Moment hierarchy for the spin-1/2 XYZ model on the doubly decorated simple cubic lattice, J = (1, 1), η = 0.5, Δ = 0.4

Spins 1/2 with Pauli matrices X, Y, Z sit on the infinite simple cubic lattice with two extra sites in a row on every bond. Its 3D cell has seven sites (A, B1 to B6), and B2(−1,0,0) is B2 shifted by (−1,0,0) cells. Each cell's nine bonds form two symmetry classes:
class 1, J₁ = 1: A–B1, A–B2, A–B3, A–B4, A–B5, A–B6 (making six-arm stars)
class 2, J₂ = 1: B1–B2(−1,0,0), B3–B5(0,0,1), B4–B6(0,−1,0) (making dimers)
H = Σ J (XᵢXⱼ + η YᵢYⱼ + Δ ZᵢZⱼ) counts each bond once, with η = 0.5 and Δ = 0.4. Bound the ground-state energy per site, e.

Bounds and proved ranges are rounded outwards (lower ends down, upper ends up). Gaps and percentages come from the printed numbers.

Let x₁, x₂ be the means of ⟨XX⟩ over each class, y₁, y₂ those of ⟨YY⟩ over each class and z₁, z₂ those of ⟨ZZ⟩ over each class. Then e = (6/7)x₁ + (3/7)x₂ + (3/7)y₁ + (3/14)y₂ + (12/35)z₁ + (6/35)z₂. One bond splits into blocks with ZZ = −1 and 1, with levels −1.9, 1.1, −0.1, 0.9. Term by term, e ≥ −(9/7) × 1.9 > −2.4429.

Any state bounds e from above. These repeat a unit along the given cell vectors, perhaps with commuting or disjoint gates on top, so that interval arithmetic can evaluate them on the infinite lattice.
optimized unit | repeated by | e ≤
14 unentangled spins | (1,1,0) (1,0,1) (0,1,1) | −1.2857
14 spins with 18 commuting gates exp(−iθSᶻSᶻ), one a bond, in local axes | (1,1,0) (1,0,1) (0,1,1) | −1.4214
one 15-site and one 13-site cluster | (1,1,−2) (1,0,1) (0,1,1) | −1.3981
one 16-site and one 12-site cluster joined by four 4-site and two 2-site gates | (1,0,1) (1,0,−1) (0,2,0) | −1.4259

The matrix ⟨P†Q⟩ over any list of operators is positive semidefinite in every state. A ground state averaged over symmetries keeps its energy, so entries can be equated under translations and 48 point operations, and many vanish or coincide by spin symmetries and time reversal. Optimizing over the remaining entries, or moments, is a semidefinite program, whose dual certificate is verified in interval arithmetic. Lists are centred on A and B1, with 1 included, and reach is the sum of an operator's sites' distances from the centre, in bonds. For example, with A, B1, B2, B3 as sites 0 to 3, the matrix's real part includes
P \ Q | X₀ | X₁ | X₂ | iZ₀Y₂ | iZ₀Y₃
X₀ | 1 | x₁ | x₁ | y₁ | y₁
X₁ | x₁ | 1 | ⟨X₁X₂⟩ | 0 | 0
X₂ | x₁ | ⟨X₁X₂⟩ | 1 | −z₁ | 0
iZ₀Y₂ | y₁ | 0 | −z₁ | 1 | ⟨Y₂Y₃⟩
iZ₀Y₃ | y₁ | 0 | 0 | ⟨Y₂Y₃⟩ | 1

rung | operators added (how many at each centre) | moments | e ≥ | relative gap to −1.4259 | seconds
1 | X, Y, Z to reach 1 (21+9); H's own bond strings to reach 1 (18+6) | 15 | −1.5572 | 9.2% | <0.1
2 | X, Y, Z to reach 4 (147+87); H's own bond strings to reach 5 (54+54) | 318 | −1.5572 | 9.2% | 0.2
3 | other Pauli strings on bonds to reach 3 (72+48) | 393 | −1.4542 | 2.0% | 0.3
4 | products of spins two steps apart to reach 2 (189+63) | 783 | −1.4466 | 1.5% | 0.8
5 | three-spin products to reach 2 (405+27) | 1236 | −1.4366 | 0.75% | 3
6 | other Pauli strings on bonds to reach 7 (288+168); products of spins two steps apart to reach 4 (243+243); three-spin products to reach 5 (567+459) | 4053 | −1.4307 | 0.34% | 44
Three-spin products live on connected triples.

Starting from rung 5's −1.4366, each group of operators is either dropped or extended by one shell, and the extensions' gains were used to choose rung 6:
operators | e ≥ if dropped | next reach (how many) | moments | e ≥ if extended
X, Y, Z | −1.4419 | 5 (237+177) | 1809 | −1.4365
H's own bond strings | −1.4367 | 7 (144+84) | 1647 | −1.4361
other Pauli strings on bonds | −1.4425 | 5 (108+108) | 1542 | −1.4349
products of spins two steps apart | −1.4383 | 4 (243+243) | 2118 | −1.4353
three-spin products | −1.4466 | 3 (567+189) | 1530 | −1.4332
Dropping three-spin products costs most, 0.01 or 93% of that rung's gap. Of the extensions that were run, that of three-spin products gains most, 0.0034 or 32% of that rung's gap.

Rung 6 raises the −2.4429 found by hand to −1.4307, with a separate certificate that isn't printed. So −1.4307 ≤ e ≤ −1.4259, which is 0.1402 to 0.1450 below the unentangled state's −1.2857. Diagonalizing 14 sites with periods (1,1,0) (1,0,1) (0,1,1) gives an uncertified −1.4294. Minimizing and maximizing a mean under rung 5 and e ≤ −1.4259 bounds it too.
symmetry-averaged mean | rung 6, uncertified | best trial state | proved range
x₁ | −0.843 | −0.858 | −0.907 to −0.727
x₂ | −0.973 | −0.977 | −0.991 to −0.937
y₁ | −0.159 | −0.145 | not run
y₂ | −0.442 | −0.417 | not run
z₁ | −0.153 | −0.143 | not run
z₂ | −0.440 | −0.416 | −0.619 to −0.321
XX on A–B1(1,0,0) (2 steps) | 0.818 | not run | 0.683 to 0.894
XX on A–A(1,0,0) (3 steps) | −0.846 | not run | −0.952 to −0.651
XX on A–B1(0,1,0) (4 steps) | 0.814 | not run | 0.640 to 0.901
XX on A–B1(−1,0,0) (4 steps) | 0.814 | not run | not run

At other values of Δ, rung 5 and a state with commuting gates, its repeating unit and angles chosen afresh for each row, give these bounds, beside some of the rung's uncertified means:
Δ | e ≥ | e ≤ | relative gap | z₁ | z₂ | XX on A–B1(1,0,0)
−0.2 | −1.3027 | −1.3016 | 0.085% | −0.05 | −0.16 | 0.98
0 | −1.3323 | −1.3294 | 0.22% | −0.09 | −0.26 | 0.94
0.2 | −1.3766 | −1.3698 | 0.50% | −0.12 | −0.37 | 0.88
0.6 | −1.5135 | −1.4828 | 2.1% | −0.21 | −0.58 | 0.70
0.8 | −1.6091 | −1.5523 | 3.7% | −0.28 | −0.69 | 0.58
1.2 | −1.9059 | −1.8412 | 3.5% | −0.65 | −0.92 | 0.17